Ising three-leg ladder, with J₁, J₂, J₃, J₄ and h

Each cell of an infinite three-leg ladder has spins a, b and c, each ±1. A prime marks a spin of the previous cell. The energy is the sum over cells of w = J₁(ab + bc) + J₂(aa′ + cc′) + J₃bb′ + J₄(ac′ + ca′) − h(a + b + c). Bound the least energy per cell, E₀, over all sequences, for (J₁, J₂, J₃, J₄, h) = (4, −7, 4, 2, 13), (2, 3, −1, 1, 5) and (−2, 3, 1, −2, 4).

A sequence is a walk v → v′ on 8 states, the last cell, and w(x) is the cost of appending x. For any function u, u(v′) − u(v) telescopes, so E₀ ≥ min [w + u(v′) − u(v)] over all steps. Any cycle's mean cost is an upper bound, and the best u reaches the minimum mean cycle.

For (4, −7, 4, 2, 13), no step is cheaper than appending +++ to +−+, so E₀ ≥ 8 − 14 − 4 + 4 − 39 = −45. Let fₖ(v) = min [w + fₖ₋₁(v′)], with f₀ = 0, be the least cost of k steps from v.

v | w(+++) | w(++−) | w(+−+) | w(+−−) | w(−++) | w(−+−) | w(−−+) | w(−−−) | f₁ | f₂ | f₃ | f₄
+++ | −37 | −9 | −35 | 9 | −9 | 19 | 9 | 53 | −37 | −80 | −117 | −160
++− | −27 | −27 | −25 | −9 | 9 | 9 | 27 | 43 | −27 | −70 | −107 | −150
+−+ | −45 | −17 | −27 | 17 | −17 | 11 | 17 | 61 | −45 | −82 | −125 | −162
+−− | −35 | −35 | −17 | −1 | 1 | 1 | 35 | 51 | −35 | −72 | −115 | −152
−++ | −27 | 9 | −25 | 27 | −27 | 9 | −9 | 43 | −27 | −70 | −107 | −150
−+− | −17 | −9 | −15 | 9 | −9 | −1 | 9 | 33 | −17 | −60 | −97 | −140
−−+ | −35 | 1 | −17 | 35 | −35 | 1 | −1 | 51 | −35 | −72 | −115 | −152
−−− | −25 | −17 | −7 | 17 | −17 | −9 | 17 | 41 | −25 | −62 | −105 | −142

Cutting the walk into free pieces of k steps gives E₀ ≥ min fₖ/k = −45, −41, −125/3, −81/2. Karp's algorithm finds the cycle (+++ +−+), which gives E₀ ≤ −40, leaving gaps of 6.2%, 1.2%, 2.1%, 0.62%. Gaps are relative to the full range of the energy per cell, from the minimum to the maximum mean cycle, 81. Take u = min [fₖ + 40k] over k = 0 to 4. Then no excess Δ = w + u(v′) − u(v) + 40 is negative:

v | u | Δ(+++) | Δ(++−) | Δ(+−+) | Δ(+−−) | Δ(−++) | Δ(−+−) | Δ(−−+) | Δ(−−−)
+++ | 0 | 3 | 31 | 0 | 49 | 31 | 59 | 49 | 93
++− | 0 | 13 | 13 | 10 | 31 | 49 | 49 | 67 | 83
+−+ | −5 | 0 | 28 | 13 | 62 | 28 | 56 | 62 | 106
+−− | 0 | 5 | 5 | 18 | 39 | 41 | 41 | 75 | 91
−++ | 0 | 13 | 49 | 10 | 67 | 13 | 49 | 31 | 83
−+− | 0 | 23 | 31 | 20 | 49 | 31 | 39 | 49 | 73
−−+ | 0 | 5 | 41 | 18 | 75 | 5 | 41 | 39 | 91
−−− | 0 | 15 | 23 | 28 | 57 | 23 | 31 | 57 | 81

Δ vanishes along +−+ → +++ → +−+, which repeats (+++ +−+), so E₀ = 2J₂ − J₃ + 2J₄ − 2h = −40. No other cycle ties. A cheapest fault, …(+++ +−+) +++ +++ +−+ (+++ +−+)…, pays 3 on +++ → +++. Now vary h ≥ 0 alone. As E₀ is concave, certificates at the crossings and limits (not shown) prove the whole table.

a ground state | E₀ | range
(++− +−−) | −22 | 0 ≤ h ≤ 4
(+++ +−+) | −14 − 2h | 4 ≤ h ≤ 16
(+++) | 2 − 3h | h ≥ 16

For (2, 3, −1, 1, 5), no step is cheaper than appending +++ to −+−, so E₀ ≥ 4 − 6 − 1 − 2 − 15 = −20.

v | w(+++) | w(++−) | w(+−+) | w(+−−) | w(−++) | w(−+−) | w(−−+) | w(−−−) | f₁ | f₂ | f₃ | f₄
+++ | −4 | −6 | 0 | 6 | −6 | −8 | 6 | 12 | −8 | −28 | −36 | −56
++− | −12 | −2 | −8 | 10 | −10 | 0 | 2 | 20 | −12 | −22 | −40 | −50
+−+ | −2 | −4 | −2 | 4 | −4 | −6 | 4 | 10 | −6 | −26 | −34 | −54
+−− | −10 | 0 | −10 | 8 | −8 | 2 | 0 | 18 | −10 | −20 | −38 | −48
−++ | −12 | −10 | −8 | 2 | −2 | 0 | 10 | 20 | −12 | −22 | −40 | −50
−+− | −20 | −6 | −16 | 6 | −6 | 8 | 6 | 28 | −20 | −28 | −48 | −56
−−+ | −10 | −8 | −10 | 0 | 0 | 2 | 8 | 18 | −10 | −20 | −38 | −48
−−− | −18 | −4 | −18 | 4 | −4 | 10 | 4 | 26 | −18 | −26 | −46 | −54

So E₀ ≥ min fₖ/k = −20, −14, −16, −14. Karp's algorithm finds the cycle (+++ −+−), which gives E₀ ≤ −14, leaving gaps of 15%, 0, 5.0%, 0. Gaps are relative to the full range, 40. Take u = min [fₖ + 14k] over k = 0 to 4. Then no excess Δ = w + u(v′) − u(v) + 14 is negative:

v | u | Δ(+++) | Δ(++−) | Δ(+−+) | Δ(+−−) | Δ(−++) | Δ(−+−) | Δ(−−+) | Δ(−−−)
+++ | 0 | 10 | 8 | 14 | 20 | 8 | 0 | 20 | 22
++− | 0 | 2 | 12 | 6 | 24 | 4 | 8 | 16 | 30
+−+ | 0 | 12 | 10 | 12 | 18 | 10 | 2 | 18 | 20
+−− | 0 | 4 | 14 | 4 | 22 | 6 | 10 | 14 | 28
−++ | 0 | 2 | 4 | 6 | 16 | 12 | 8 | 24 | 30
−+− | −6 | 0 | 14 | 4 | 26 | 14 | 22 | 26 | 44
−−+ | 0 | 4 | 6 | 4 | 14 | 14 | 10 | 22 | 28
−−− | −4 | 0 | 14 | 0 | 22 | 14 | 22 | 22 | 40

Δ vanishes along −+− → +++ → −+−, which repeats (+++ −+−), so E₀ = J₃ − 2J₂ − 2J₄ − h = −14. No other cycle ties. A cheapest fault, …(+++ −+−) +−+ −+− (+++ −+−)…, pays 4 on −+− → +−+ and 2 on +−+ → −+−, or 6 in all. Now vary h ≥ 0 alone.

a ground state | E₀ | range
(+−+ −+−) | −11 | 0 ≤ h ≤ 2
(+++ −+−) | −9 − h | 2 ≤ h ≤ 10
(+++) | 11 − 3h | h ≥ 10

For (−2, 3, 1, −2, 4), no step is cheaper than appending +++ to −−−, so E₀ ≥ −4 − 6 − 1 + 4 − 12 = −19.

v | w(+++) | w(++−) | w(+−+) | w(+−−) | w(−++) | w(−+−) | w(−−+) | w(−−−) | f₁ | f₂ | f₃ | f₄
+++ | −13 | −3 | 1 | 3 | −3 | 7 | 3 | 5 | −13 | −26 | −39 | −52
++− | −15 | 7 | −1 | 13 | −13 | 9 | −7 | 7 | −15 | −28 | −41 | −54
+−+ | −15 | −5 | 3 | 5 | −5 | 5 | 5 | 7 | −15 | −28 | −41 | −54
+−− | −17 | 5 | 1 | 15 | −15 | 7 | −5 | 9 | −17 | −30 | −43 | −56
−++ | −15 | −13 | −1 | −7 | 7 | 9 | 13 | 7 | −15 | −28 | −41 | −54
−+− | −17 | −3 | −3 | 3 | −3 | 11 | 3 | 9 | −17 | −30 | −43 | −56
−−+ | −17 | −15 | 1 | −5 | 5 | 7 | 15 | 9 | −17 | −30 | −43 | −56
−−− | −19 | −5 | −1 | 5 | −5 | 9 | 5 | 11 | −19 | −32 | −45 | −58

So E₀ ≥ min fₖ/k = −19, −16, −15, −29/2. Karp's algorithm finds the cycle (+++), which gives E₀ ≤ −13, leaving gaps of 21%, 11%, 7.1%, 5.4%. Gaps are relative to the full range, 28. Take u = min [fₖ + 13k] over k = 0 to 4. Then no excess Δ = w + u(v′) − u(v) + 13 is negative:

v | u | Δ(+++) | Δ(++−) | Δ(+−+) | Δ(+−−) | Δ(−++) | Δ(−+−) | Δ(−−+) | Δ(−−−)
+++ | 0 | 0 | 8 | 12 | 12 | 8 | 16 | 12 | 12
++− | −2 | 0 | 20 | 12 | 24 | 0 | 20 | 4 | 16
+−+ | −2 | 0 | 8 | 16 | 16 | 8 | 16 | 16 | 16
+−− | −4 | 0 | 20 | 16 | 28 | 0 | 20 | 8 | 20
−++ | −2 | 0 | 0 | 12 | 4 | 20 | 20 | 24 | 16
−+− | −4 | 0 | 12 | 12 | 16 | 12 | 24 | 16 | 20
−−+ | −4 | 0 | 0 | 16 | 8 | 20 | 20 | 28 | 20
−−− | −6 | 0 | 12 | 16 | 20 | 12 | 24 | 20 | 24

Δ vanishes along +++ → +++, which repeats (+++), so E₀ = 2J₁ + 2J₂ + J₃ + 2J₄ − 3h = −13. The only other such cycle, (++− −++), shares no state with it, so there is no residual entropy. Now vary h ≥ 0 alone.

a ground state | E₀ | range
(++− −−+) | −11 | 0 ≤ h ≤ 2
(++− −++) | −9 − h | 2 ≤ h ≤ 4
(+++) | −1 − 3h | h ≥ 4